Free energy of the three-species Widom–Rowlinson gas on the square lattice with second neighbours

The infinite square lattice with second neighbours has a site at each integer (x,y). Sites that differ by (1,0) or (0,1) share a bond of type 1, and those that differ by (1,−1) or (1,1) share a bond of type 2. Each site is empty (0, with n = 0) or holds a particle a, b or c (n = 1). cᵢⱼ is 1 for two particles of different species and otherwise 0. The Boltzmann weight has a factor (1 − cᵢⱼ) for each bond of type 1, 2^cᵢⱼ for each bond of type 2 and (3/2)^nᵢ for each site. Bound κ = lim Z^(1/N), where Z sums these weights on a rectangle of N sites with free boundaries. The free energy per site is −kT ln κ.

Bounds are rounded outwards (lower ones down, upper ones up), and the gaps between them come from the printed numbers.

Let λₙ and μₙ be the growth factors of Z per row on an open strip and on a cylinder, with rows of n sites. Building Z column by column instead uses a matrix S that is symmetric, because the weights are mirror symmetric. Rayleigh's principle for S, with half of a strip as trial vector, gives κ^(n−m) ≥ λₙ/λₘ for odd m < n, and tr Sⁿ gives κⁿ ≤ μₙ for even n (Calkin–Wilf).

Each growth factor is the top eigenvalue of a transfer matrix T. Rows equivalent under spatial symmetry, exchanging b with c or exchanging a with b form one class. Entry (i, j) sums the weights of all rows of class j that can follow one of class i. Rows that are forbidden, or that nothing can follow, are left out.

Strip of 1, on 0, a: 2T = [2 9; 2 3], so λ₁ = (5 + √73)/4 ≈ 3.3860.
Strip of 2, on 00, 0a, aa: 4T = [4 36 27; 4 36 9; 4 12 9] has the characteristic factor x³ − 49x² + 144x + 1728, so λ₂ ≈ 11.235.
Cylinder of 2, joined both ways round, on 00, 0a, aa: 4T = [4 36 27; 4 60 9; 4 12 9] has the characteristic factor x³ − 73x² + 456x + 3456, so μ₂ ≈ 16.298.
Strip of 3, on 000, 00a, 0a0, 0aa, a0a, a0b, aaa: 8T = [8 72 36 108 54 108 81; 8 48 60 108 18 36 27; 8 120 12 36 162 288 27; 8 72 12 36 18 72 27; 8 24 108 36 18 0 27; 8 24 96 72 0 18 0; 8 24 12 36 18 0 27] maps (37, 28, 55, 20, 27, 26, 10) to (11528, 8792, 17168, 6320, 8384, 8156, 3104), so 3104/10 ≤ 8λ₃ ≤ 6320/20. Numerically, λ₃ ≈ 39.130.
Cylinder of 3, on 000, 00a, 0aa, aaa: 8T = [8 108 162 81; 8 132 198 27; 8 132 54 27; 8 36 54 27] maps (31, 35, 23, 11) to (8645, 9719, 6407, 3047), so 3047/11 ≤ 8μ₃ ≤ 8645/31. Numerically, μ₃ ≈ 34.752.
Cylinder of 4, on 0000, 000a, 00aa, 0a0a, 0a0b, 0aaa, aaaa: 16T = [16 288 432 216 432 648 243; 16 336 432 360 648 648 81; 16 288 432 72 288 216 81; 16 480 144 1224 1728 216 81; 16 432 288 864 1476 432 0; 16 288 144 72 288 216 81; 16 96 144 72 0 216 81] maps (63, 86, 39, 202, 166, 35, 13) to (183807, 250773, 113589, 590613, 484056, 102357, 38037), so 113589/39 ≤ 16μ₄ ≤ 38037/13. Numerically, μ₄ ≈ 182.44.

Each eigenvalue lies between a Rayleigh quotient and the largest ratio (Tv)ᵢ/vᵢ of a positive vector (Collatz–Wielandt), and what follows uses those enclosures unrounded, or the exact values. The table takes the best m, and gives the least gap so far in ln κ over the estimated entropy, Δ ≈ 0.62 per site. The time at n = 5 includes finding μ₅.
n | m | κ ≥ | κ ≤ | gap/Δ | time
2 | 1 | 3.3180 | 4.0371 | 32% | <0.01 s
3 | 1 | 3.3994 | – | 28% | <0.01 s
4 | 3 | 3.5310 | 3.6752 | 6.5% | <0.01 s
5 | 3 | 3.5452 | – | 5.8% | 0.02 s
6 | 5 | 3.5768 | 3.6396 | 2.8% | 0.06 s
7 | 5 | 3.5828 | – | 2.5% | 0.06 s
8 | 7 | 3.5976 | 3.6317 | 1.5% | 2 s
9 | 7 | 3.6009 | – | 1.4% | 3 s

Parity matters here: μ₃^(1/3) = 3.263 is below κ.

Altogether 3.6009 ≤ κ ≤ 3.6317, so 1.2811 ≤ ln κ ≤ 1.2898. With all weights raised to the powers 1 ∓ 0.2, μ₈ gives κ ≤ 3.1969 and κ ≤ 4.1890. As ln κ is convex in that power, chords to κ ≥ 3.6009 bound its slope, the mean log weight per site: 0.59 ≤ ⟨ln w⟩ ≤ 0.76. So the entropy has 0.52 ≤ ln κ − ⟨ln w⟩ ≤ 0.70.